Cluster expansion of a lattice gas on the NbO net: how to share the energy among clusters

The infinite NbO net consists of the integer points (x, y, z) with one or two odd coordinates, with metric R² = x² + y² + z². Each site has an occupation n = 0 or 1, and H = Σ V nᵢnⱼ + Σ W nᵢnⱼnₖ − Σ μ nᵢ, counting each pair once, with couplings labelled by symmetry class. W₁ acts on every image of the right triangle (1,0,0), (0,1,0), (1,1,0) (4 per site). W₂ acts on every image of the straight row (0,1,0), (1,1,0), (2,1,0) (2 per site).

class | R² | example | pairs per site
1 | 1 | (1,0,0) to (1,1,0) | 2

Bound the ground-state energy per site, E₀, for (V₁, W₁, W₂, μ) = (2, 1, 1, 19), (12, 1, −1, 9) and (5, 2, 1, 22).

Lower bounds given as decimals are rounded down. Gaps come from the printed bounds.

With spatial averages θ = ⟨n⟩, P = ⟨nᵢnⱼ⟩ and T = ⟨nᵢnⱼnₖ⟩, the energy per site is E = 2V₁P₁ + 4W₁T₁ + 2W₂T₂ − μθ. If a cluster's energy ε averages to E over its symmetry images, then E₀ ≥ min ε. Equal shares divide each coefficient by the number of such terms in the cluster. Optimized shares, from a linear program, move weight between terms that are congruent under the lattice's symmetries. Consistent marginals also allow differences of congruent products that are not in H, which average to zero too. Every bound is checked exactly on all states. The clusters need not be nested, and a site's letter also stands for its value.

sites | cluster | terms in θ, P₁, T₁, T₂ | states up to symmetry
5 | a (1,0,0), b (0,1,0), c (1,1,0), d (2,1,0), e (1,2,0) | 5, 4, 4, 2 | 12
6 | a (1,0,−1), b (1,0,0), c (0,1,0), d (1,1,0), e (2,1,0), f (1,0,1) | 6, 5, 4, 2 | 21
8 | a (1,0,−1), b (1,−1,0), c (1,0,0), d (0,1,0), e (1,1,0), f (2,1,0), g (1,2,0), k (1,0,1) | 8, 7, 8, 4 | 78
9 | a (1,0,0), b (0,1,0), c (1,1,0), d (2,1,0), e (0,0,1), f (1,0,1), g (2,0,1), k (0,1,1), l (2,1,1) | 9, 10, 11, 2 | 168
14 | a (−1,0,−1), b (0,0,−1), c (1,0,−1), d (−1,−1,0), e (0,−1,0), f (1,−1,0), g (−1,0,0), k (1,0,0), l (−1,1,0), m (0,1,0), o (1,1,0), p (−1,0,1), r (0,0,1), s (1,0,1) | 14, 16, 16, 8 | 1422

The 5-site cluster can be checked by hand. The table below lists its states up to symmetry, with their sums of the terms in θ, P₁, T₁, T₂, and their energies.
For (2, 1, 1, 19), equal shares for (θ, P₁, T₁, T₂) are (−19/5, 1, 1, 1), which gives ε₁ ≥ −76/5. Adding (17/15)(a + b + d + e) − (68/15)c, which averages to 0, gives ε₁′ ≥ −32/3.
For (12, 1, −1, 9), equal shares are (−9/5, 6, 1, −1), which gives ε₂ ≥ −36/5. Adding (27/40)(a + b + d + e) − (27/10)c, which averages to 0, gives ε₂′ ≥ −9/2.
For (5, 2, 1, 22), equal shares are (−22/5, 5/2, 2, 1), which gives ε₃ ≥ −88/5. Adding (113/70)(a + b + d + e) − (226/35)c, which averages to 0, gives ε₃′ ≥ −78/7.

abcde | sums of its terms | 5ε₁ | 3ε₁′ | 5ε₂ | 8ε₂′ | 10ε₃ | 14ε₃′
00000 | 0, 0, 0, 0 | 0 | 0 | 0 | 0 | 0 | 0
00001 | 1, 0, 0, 0 | −19 | −8 | −9 | −9 | −44 | −39
00011 | 2, 0, 0, 0 | −38 | −16 | −18 | −18 | −88 | −78
00100 | 1, 0, 0, 0 | −19 | −25 | −9 | −36 | −44 | −152
00101 | 2, 1, 0, 0 | −33 | −30 | 12 | 3 | −63 | −156
00111 | 3, 2, 1, 0 | −42 | −32 | 38 | 50 | −62 | −132
01010 | 2, 0, 0, 0 | −38 | −16 | −18 | −18 | −88 | −78
01011 | 3, 0, 0, 0 | −57 | −24 | −27 | −27 | −132 | −117
01110 | 3, 2, 0, 1 | −42 | −32 | 28 | 34 | −72 | −146
01111 | 4, 3, 2, 1 | −46 | −31 | 59 | 89 | −51 | −94
11011 | 4, 0, 0, 0 | −76 | −32 | −36 | −36 | −176 | −156
11111 | 5, 4, 4, 2 | −45 | −27 | 85 | 136 | −20 | −28

For (2, 1, 1, 19), take vacancies only where x + y ≡ 0 mod 2 (3-site cell, space group I4/mmm). Its moments (θ, P₁, T₁, T₂) are (2/3, 1/3, 0, 1/3), so E₀ ≤ −32/3. The table gives a lowest state of each cluster under equal shares, and its lower bounds. Gaps, in brackets, are relative to the ordering energy (a uniformly random configuration’s energy minus this one’s), −31/4 + 32/3 = 35/12. An entry “same” repeats the bound to its left.

sites | lowest state | equal | optimized | marginals
5 | 11011 | −76/5 (155%) | −32/3 | same
6 | 101111 | −397/30 (88%) | −43/4 (2.9%) | same
8 | 11010111 | −57/4 (123%) | −32/3 | same
9 | 110110111 | −12.451 (61%) | −43/4 (2.9%) | −193/18 (1.9%)
14 | 11111100111111 | −93/7 (90%) | −32/3 | same

So E₀ = −32/3. On 5 sites equal shares pick 11011, which, averaged over the cluster's symmetries, gives ⟨c⟩ = 0 but ⟨a⟩ = 1, although these are congruent. On 9 sites optimized shares still allow 011111100 (1/4), 101110111 (1/2) and 101111011 (1/4), which give ⟨abfk⟩ = 3/8 but ⟨bcef⟩ = 1/4.

For (12, 1, −1, 9), take particles only where x + y + z ≡ 0 mod 2 (6-site cell, space group Pm-3m). Its moments are (1/2, 0, 0, 0), so E₀ ≤ −9/2. Gaps, in brackets, are relative to the ordering energy, 7/4 + 9/2 = 25/4. Consistent marginals gain nothing over optimized shares on these clusters.

sites | lowest state | equal | optimized
5 | 11011 | −36/5 (43%) | −9/2
6 | 101011 | −6 (24%) | −9/2
8 | 11010111 | −27/4 (36%) | −9/2
9 | 110110100 | −5 (8.0%) | −9/2
14 | 10110100101101 | −36/7 (10%) | −9/2

So E₀ = −9/2.

For (5, 2, 1, 22), take vacancies only where 3x + 3y + 2z ≡ 0, 1, 2 mod 6 (9-site cell, space group I4/mmm). Its moments are (5/9, 1/9, 0, 0), so E₀ ≤ −100/9. Gaps, in brackets, are relative to the ordering energy, −29/4 + 100/9 = 139/36.

sites | lowest state | equal | optimized | marginals
5 | 11011 | −88/5 (168%) | −78/7 (0.82%) | same
6 | 101011 | −44/3 (92%) | −56/5 (2.3%) | same
8 | 11010111 | −33/2 (140%) | −78/7 (0.82%) | same
9 | 110110100 | −110/9 (29%) | −56/5 (2.3%) | same
14 | 11111100111111 | −90/7 (45%) | −78/7 (0.82%) | −100/9

So E₀ = −100/9. On 14 sites optimized shares still allow 01001011010101 (8/21), 01101110011101 (8/21) and 10110100101101 (5/21), which give ⟨aep⟩ = 1/7 but ⟨ace⟩ = 4/21.

The linear programs for the two largest clusters took 0.08 s on 9 sites and 0.9 s on 14 sites.